A particle in a polyiamond of 25 triangles

·· ·· ·· ·· ▲A ·· ·· ··
▼B ▲C ▼D ▲E ▼F ▲G ▼H ▲I
▲J ▼K ▲L ▼M ▲N ▼O ▲P ··
▼Q ▲R ▼S ▲T ▼U ▲V ·· ··
·· ·· ·· ▼W ·· ▼X ▲Y ··

These equilateral triangles of side 1 are joined along their common edges. Bound the lowest eigenvalue λ₁ of the continuum −∇² with hard walls. Which corners limit the accuracy?

Bounds are rounded outwards (lower ones down, upper ones up), and the tabulated levels μ are rounded down. Gaps come from the printed bounds.

The area is 25√3/4, so Faber–Krahn gives λ₁ ≥ 1.678. Along the three lattice directions, chord lengths ℓ are at most (4, 4, 4) in E, L, M and N; (4, 4, 3) in C, D, F, G, K, O, S, T and U; (4, 3, 2) in J and R. Each chord costs at least π²/ℓ², |∇ψ|² is 2/3 of the three squared derivatives' sum, and no triangle, listed or not, has a smaller Σ1/ℓ² than the first, so λ₁ ≥ (2π²/3)(1/16 + 1/16 + 1/16) ≥ 1.233.

Crouzeix–Raviart functions are linear on each triangle and match only at edge midpoints. Their lowest level μ obeys μu = 16u − 4s, where s sums u over the other edges of an edge's two triangles. By Collatz–Wielandt, the largest s/u for any positive u on the 28 inner edges bounds μ from below:

edge | u | s | s/u ≤
AF | 33 | 63 + 53 = 116 | 3.516
BC | 24 | 35 + 48 = 83 | 3.459
CD | 35 | 24 + 48 + 52 = 124 | 3.543
CK | 48 | 24 + 35 + 39 + 72 = 170 | 3.542
DE | 52 | 35 + 63 + 85 = 183 | 3.520
EF | 63 | 33 + 52 + 85 + 53 = 223 | 3.540
EM | 85 | 52 + 63 + 92 + 93 = 300 | 3.530
FG | 53 | 33 + 63 + 34 + 57 = 187 | 3.529
GH | 34 | 53 + 57 + 10 = 120 | 3.530
GO | 57 | 53 + 34 + 75 + 38 = 200 | 3.509
HI | 10 | 34 | 3.400
JK | 39 | 48 + 16 + 72 = 136 | 3.488
JQ | 16 | 39 + 17 = 56 | 3.500
KL | 72 | 48 + 39 + 92 + 76 = 255 | 3.542
LM | 92 | 85 + 72 + 76 + 93 = 326 | 3.544
LS | 76 | 72 + 92 + 44 + 61 = 269 | 3.540
MN | 93 | 85 + 92 + 75 + 77 = 329 | 3.538
NO | 75 | 57 + 93 + 77 + 38 = 265 | 3.534
NU | 77 | 93 + 75 + 61 + 43 = 272 | 3.533
OP | 38 | 57 + 75 = 132 | 3.474
QR | 17 | 16 + 44 = 60 | 3.530
RS | 44 | 76 + 17 + 61 = 154 | 3.500
ST | 61 | 76 + 44 + 61 + 35 = 216 | 3.541
TU | 61 | 77 + 61 + 35 + 43 = 216 | 3.541
TW | 35 | 61 + 61 = 122 | 3.486
UV | 43 | 77 + 61 + 14 = 152 | 3.535
VX | 14 | 43 + 4 = 47 | 3.358
XY | 4 | 14 | 3.500

So μ ≥ 16 − 4×163/46 = 42/23, from LM. Liu's bound 1/λ₁ ≤ 1/μ + (0.1893h)² allows for what such functions miss on triangles of side h. With h = 1 it gives λ₁ ≥ 1.713. From above, take a continuous piecewise linear ψ with these values on the lattice with h = 1/2, where dots lie on the wall:

                     ·
                   ·   ·
 ·   ·   ·   ·   ·   3   ·   ·   ·
   ·   3   7   9   9   7   3   1   ·
     ·   9  14  15  12   7   ·   ·   ·
   ·   7  14  17  15   9   3   ·
 ·   4  10  14  14  10   ·   ·   ·
   ·   4   7   9   8   4   ·
     ·   ·   ·   3   ·   1   ·
               ·   ·   ·   0   ·
                 ·       ·   ·   ·

With Σψ² = 2676 and Σψψ′ = 6808 over neighbouring pairs, λ₁ ≤ 32(8028 − 6808)/(8028 + 6808) ≤ 2.632. On finer meshes, the same two methods give:

h | edges | μ | lower | upper | gap/upper | time
1/2 | 131 | 2.184 | 2.142 | 2.623 | 18% | 8 ms
1/4 | 562 | 2.2989 | 2.287 | 2.456 | 6.9% | 20 ms
1/8 | 2324 | 2.342 | 2.338 | 2.402 | 2.7% | 40 ms
1/16 | 9448 | 2.358 | 2.357 | 2.382 | 1.0% | 0.3 s (also bounding λ₂ to λ₅)

The finest mesh also proves λ₂ ≥ ρ = 5.19. For a normalized trial state u of energy Λ < ρ and a field σ with div σ = −Λu, let η² = ∫|σ − ∇u|². Lehmann–Goerisch gives 1/λ₁ ≤ 1/Λ + ρη²/(Λ²(ρ − Λ)).

degree | triangles | η² | lower | upper Λ | gap/upper | time
2 | 100 | 0.043 | 2.322 | 2.4003 | 3.3% | 10 ms
4 | 100 | 0.0106 | 2.357 | 2.377 | 0.84% | 20 ms
2 | 240, graded | 0.0063 | 2.363 | 2.3754 | 0.52% | 20 ms
4 | 380, graded | 5.1×10⁻⁵ | 2.369717 | 2.3698112 | 0.0040% | 40 ms

At a corner of angle θ, ψ grows as r to the power 180°/θ. With degree 4 and no grading, the small triangles that touch singular corners hold these shares of η²:

corner shared by | angle | exponent | share
NOPUV | 300° | 3/5 | 48.0%
TUVWX | 300° | 3/5 | 19.0%
GHIOP | 300° | 3/5 | 12.9%
ADEF | 240° | 3/4 | 6.1%
RSTW | 240° | 3/4 | 6.0%
BCJK | 240° | 3/4 | 4.9%
AFGH | 240° | 3/4 | 2.7%
the other four together | – | – | 0.1%

The rest of the mesh holds 0.3%.